Weighted cluster bounds for the ionic t–V model on a two-dimensional net with triangles, 8-rings and three sites per cell at n = 2/3

Spinless fermions move on an infinite two-dimensional lattice with sites A, B and C in each cell. Each cell's bonds, with the far end's cell offset in brackets, are of three types:
  α: A–B, B–A(1,1)
  β: B–C, C–B(0,1)
  γ: A–A(1,1)
Coordination numbers are 4 for A and B, and 2 for C.

  H = Σ_bonds [−t T_ij + V n_i n_j] + Σ_sites ε n_i,

with T_ij = c†_i c_j + h.c. and n_i = c†_i c_i. Here t = 1 and V = 2; ε = −2 on A; ε = 2 on B and C. There are n = 2/3 fermions per site, or 2 per cell, and e is the ground-state energy per site. How well do clusters of 2 to 14 sites bound e from below?

Bounds are rounded outwards (lower ones down, upper ones up), and levels are rounded down unless marked “about”. Unless stated otherwise, gaps and percentages come from the printed numbers.

Single bonds. Sharing each site's terms equally among its bonds writes H − μ Σ n_i, with μ = 11.4, as a sum of two-site operators h.
  α, 2 per cell (1 = A, 2 = B): h = −T_12 + 2 n_1 n_2 − 3.35 n_1 − 2.35 n_2. With N = 0 to 2 fermions the lowest levels are 0, −2.85 − 0.5√5 ≥ −3.9681 and −3.7.
  β, 2 per cell (1 = B, 2 = C): h = −T_12 + 2 n_1 n_2 − 2.35 n_1 − 4.7 n_2. The levels are 0, −5.0680 and −5.05.
  γ, 1 per cell (1 = A, 2 = A): h = −T_12 + 2 n_1 n_2 − 3.35(n_1 + n_2). The levels are 0, −4.35 and −4.7.
A cell has ⟨Σ n_i⟩ = 2, so e ≥ [2 × (−3.9681) + 2 × (−5.068) − 4.7 + 11.4 × 2]/3 ≥ 0.0092.

Upper bounds come from trial states. Uncorrelated sites, filled at random so as to minimize just the on-site terms, have energy 5/3. A Hartree–Fock state with about equal densities on equivalent sites gives e ≤ 0.47616. Separate strips holding 14/15 of the bonds, in matrix-product states of bond dimension 50, give e ≤ 0.49287. A gap is the distance from a lower bound to 0.47616, relative to the energy 5/3 − 0.47616 ≈ 1.19051 gained over the uncorrelated sites.

Anderson's clusters. Averaging a ground state over the lattice's symmetries keeps its energy and gives equivalent terms equal means. So if a cluster operator h has the same total coefficient, for each type of term, as one cell of H − μ Σ n_i, then 3e − 2μ = ⟨h⟩, which is at least the lowest level λ of h over all sectors of particle number. Each bound has its own best μ, and a cluster's means refer to a mixture of the lowest states of h with the right density. Several clusters (I, II, …) may share h, and then their λ add. In equal sharing, each of them counts once for every symmetric copy that it has per cell. The table gives the lower bound on e when each total is shared equally, and when the shares are optimized. Sites are named by position, so B10 is site B of cell (1,0).
row | sites | shape | bonds | largest sector | equal weights | optimized | gap | seconds
(a) | A00 B00 A11; A00 B00 C00 | triangle; path | 2α 1γ; 1α 1β | 3 | −0.30591 | 0.23260 | 20% | 0.1
(b) | A00 B00 A11; B00 C00 B01 | triangle; path | 2α 1γ; 2β | 3 | 0.33188 | 0.36598 | 9.3% | <0.1
(c) | A00 B00 C00 A11 | triangle, one dangling site | 2α 1β 1γ | 6 | 0.30527 | 0.30527 | 14% | <0.1
(d) | C00 A01 B01 C01 A12 | triangle, two dangling sites | 2α 2β 1γ | 10 | 0.44283 | 0.44283 | 2.8% | <0.1
(e) | A00 B00 C00 A11 B11 A22 | two triangles, one dangling site | 4α 1β 2γ | 20 | 0.08074 | 0.31433 | 14% | 0.2
(f) | B00 C00 A01 B01 C01 A12 | triangle, three dangling sites | 2α 3β 1γ | 20 | 0.27875 | 0.45950 | 1.4% | 0.2
(g) | A00 B00 C00 A11 B11 C11 A22 | two triangles, two dangling sites | 4α 2β 2γ | 35 | 0.29495 | 0.31442 | 14% | 0.1
(h) | A00 B00 C10 A11 B11 C11 A22 | two triangles, two dangling sites | 4α 2β 2γ | 35 | 0.27660 | 0.44964 | 2.2% | 0.2
(i) | A00 B00 C10 A11 B11 A22 B22 A33 | three triangles, one dangling site | 6α 1β 3γ | 70 | 0.14103 | 0.31514 | 14% | 0.4
(j) | A00 B00 B10 C10 A11 B11 C11 A22 | two triangles, three dangling sites | 4α 3β 2γ | 70 | 0.30493 | 0.46847 | 0.65% | 0.4
(k) | A00 B00 C10 A11 B11 C11 A22 B22 A33 | three triangles, two dangling sites | 6α 2β 3γ | 126 | 0.29695 | 0.45011 | 2.2% | 0.3
(l) | A00 B00 C10 A11 B11 A22 B22 A33 B33 A44 | four triangles, one dangling site | 8α 1β 4γ | 252 | 0.12015 | 0.31514 | 14% | 2
(m) | A00 B00 B10 C10 A11 B11 C11 A22 B22 A33 | three triangles, three dangling sites | 6α 3β 3γ | 252 | 0.34019 | 0.46975 | 0.54% | 0.8
(n) | A00 B00 C00 A01 B01 A11 B11 C11 A12 B12 A22 A23 | four triangles, 8-ring | 8α 4β 4γ | 924 | 0.41081 | 0.45816 | 1.5% | 0.7
(o) | A00 B00 B10 C10 A11 B11 C11 A22 B22 A33 B33 A44 | four triangles, three dangling sites | 8α 3β 4γ | 924 | 0.31579 | 0.47011 | 0.51% | 6
(p) | A00 B00 C00 A01 B01 A11 B11 C11 A12 B12 A22 B22 A23 A33 | five triangles, 8-ring | 10α 4β 5γ | 3432 | 0.34665 | 0.46471 | 0.96% | 26
(q) | A00 B00 A11 B11 B21 C21 A22 B22 C22 A33 B33 A44 B44 A55 | five triangles, three dangling sites | 10α 3β 5γ | 3432 | 0.31177 | 0.47048 | 0.48% | 10
With equal weights (c), (e), (f), (g), (h), (i), (j), (k), (l), (m), (n), (o), (p) and (q) each lose to some smaller cluster. Optimized, (f) with 6 sites beats every equal-weight row. At equal size, optimized (f) beats (e), (j) beats (i), (m) beats (l), (o) beats (n) and (q) beats (p) despite having fewer bonds.

Number the sites as listed, from 1. Row (a) has bonds α 12 23, γ 13 in I and α 12, β 23 in II. Its optimized weights, at μ = 6.92, round to
  h on I = −1.1(T_12 + T_23)/2 − T_13 + 0.09(n_1 n_2 + n_2 n_3)/2 + 2 n_1 n_3 − 6.09(n_1 + n_3)/2 − 0.39 n_2.
  h on II = −0.9 T_12 − 2 T_23 + 3.91 n_1 n_2 + 4 n_2 n_3 − 2.83 n_1 − 4.53 n_2 − 4.92 n_3.
With 0, 1, 2, … fermions the lowest levels are about 0.00, −4.20, −4.392, −4.390 on I; 0.00, −6.83, −8.750, −4.37 on II. The proved minima give e ≥ [−4.39218 − 8.75015 + 6.92 × 2]/3 ≥ 0.23255. A separate certificate, not shown, has less rounded coefficients, and its own minima over all particle numbers give 0.23260.

Row (b) has bonds α 12 23, γ 13 in I and β 12 23 in II. Its optimized weights, at μ = 9.31, round to
  h on I = −2(T_12 + T_23)/2 − T_13 + 4(n_1 n_2 + n_2 n_3)/2 + 2 n_1 n_3 − 11.31(n_1 + n_3)/2 − 3.63 n_2.
  h on II = −2(T_12 + T_23)/2 + 4(n_1 n_2 + n_2 n_3)/2 − 3.68(n_1 + n_3)/2 − 7.31 n_2.
The levels are about 0.00, −7.21, −9.868, −8.94 on I; 0.00, −7.654, −7.653, −6.99 on II. The proved minima give e ≥ [−9.86817 − 7.65400 + 9.31 × 2]/3 ≥ 0.36594. A separate certificate with less rounded coefficients gives 0.36598.

Row (f) has bonds α 34 46, β 12 24 45, γ 36. Its optimized weights, at μ = 4.285, round to
  h = −2(T_34 + T_46)/2 − 0.214 T_12 − 1.006 T_24 − 0.78 T_45 − T_36 + 4(n_3 n_4 + n_4 n_6)/2 + 0.553 n_1 n_2 + 1.96 n_2 n_4 + 1.487 n_4 n_5 + 2 n_3 n_6 − 6.285(n_3 + n_6)/2 − 0.574 n_1 − 1.711 n_4 − 2.066 n_2 − 0.219 n_5.
The levels are about 0.00, −4.89, −6.99, −7.191, −7.192, −7.192, −0.86. The proved minimum gives e ≥ [−7.19175 + 4.285 × 2]/3 ≥ 0.45941. A separate certificate with less rounded coefficients gives 0.45950.

Row (j) has bonds α 12 25 56 68, β 34 46 67, γ 15 58. In its certificate, at μ = 5.604, h is the sum over rows of the coefficient times the average of the operators.
operators | equal share | mean at equal shares (uncertified) | optimized coefficient, rounded
T_ij on α bonds, total −2:
  T_12 | 1/4 | 0.11 | −0.205
  T_25 | 1/4 | 0.92 | −0.436
  T_56 | 1/4 | 0.20 | −0.861
  T_68 | 1/4 | 0.22 | −0.498
T_ij on β bonds, total −2:
  T_34 | 1/3 | 0.73 | −0.291
  T_46 | 1/3 | 0.26 | −1.131
  T_67 | 1/3 | 0.33 | −0.578
T_ij on γ bonds, total −1:
  T_15 | 1/2 | −0.07 | −0.96
  T_58 | 1/2 | 0.11 | −0.04
n_i n_j on α bonds, total 4:
  n_1 n_2 | 1/4 | 0.35 | −0.187
  n_2 n_5 | 1/4 | 0.02 | 0.895
  n_5 n_6 | 1/4 | 0.04 | 1.724
  n_6 n_8 | 1/4 | 0.07 | 1.568
n_i n_j on β bonds, total 4:
  n_3 n_4 | 1/3 | 0.12 | 1.483
  n_4 n_6 | 1/3 | 0.04 | 1.083
  n_6 n_7 | 1/3 | 0.05 | 1.434
n_i n_j on γ bonds, total 2:
  n_1 n_5 | 1/2 | 0.64 | 0.413
  n_5 n_8 | 1/2 | 0.63 | 1.587
n_i on A, total −7.604:
  n_1 | 1/3 | 1.00 | −0.703
  n_5 | 1/3 | 0.65 | −5.155
  n_8 | 1/3 | 0.97 | −1.746
n_i on B, total −3.604:
  n_2 | 1/3 | 0.36 | −0.78
  n_3 | 1/3 | 0.34 | −1.488
  n_6 | 1/3 | 0.08 | −1.336
n_i on C, total −3.604:
  n_4 | 1/2 | 0.77 | −3.418
  n_7 | 1/2 | 0.97 | −0.186
The levels are about 0.00, −5.60, −9.31, −9.73, −9.798, −9.803, −9.803, −9.801, −4.81. The proved minimum gives e ≥ [−9.80296 + 5.604 × 2]/3 ≥ 0.46834. A separate certificate with less rounded coefficients gives 0.46847. Equal weights let ⟨T_25⟩ exceed ⟨T_12⟩ by 0.81, and the optimum brings both to about 0.26.

Reweighting (j) gains 0.16354, or 96% of its gap at equal weights. By the unrounded bounds of separate runs, reweighting only T_ij gives 70% of that gain, only n_i gives 65% and only n_i n_j gives 38%. Reweighting all but T_ij gives 95%, all but n_i gives 86% and all but n_i n_j gives 96%.

The gap 0.00769 of (j) splits among the terms of H by the difference of their uncertified means:
term | coefficient per site | mean in the bound | in the best trial state | part of the gap
T_ij on α bonds | −2/3 | 0.26073 | 0.24771 | 0.0087
T_ij on β bonds | −2/3 | 0.29848 | 0.27940 | 0.0127
T_ij on γ bonds | −1/3 | −0.01592 | −0.02393 | 0.0027
n_i n_j on α bonds | 4/3 | 0.06651 | 0.05952 | −0.0093
n_i n_j on β bonds | 4/3 | 0.05980 | 0.05465 | −0.0069
n_i n_j on γ bonds | 2/3 | 0.92237 | 0.93242 | 0.0067
n_i on A | −2/3 | 0.96052 | 0.96569 | −0.0034
n_i on B | 2/3 | 0.08816 | 0.07752 | −0.0071
n_i on C | 2/3 | 0.95132 | 0.95679 | 0.0036

Result: 0.47048 ≤ e ≤ 0.47616, a gap of 0.48%. The lower bound comes from row (q), by a separate certificate that is not shown.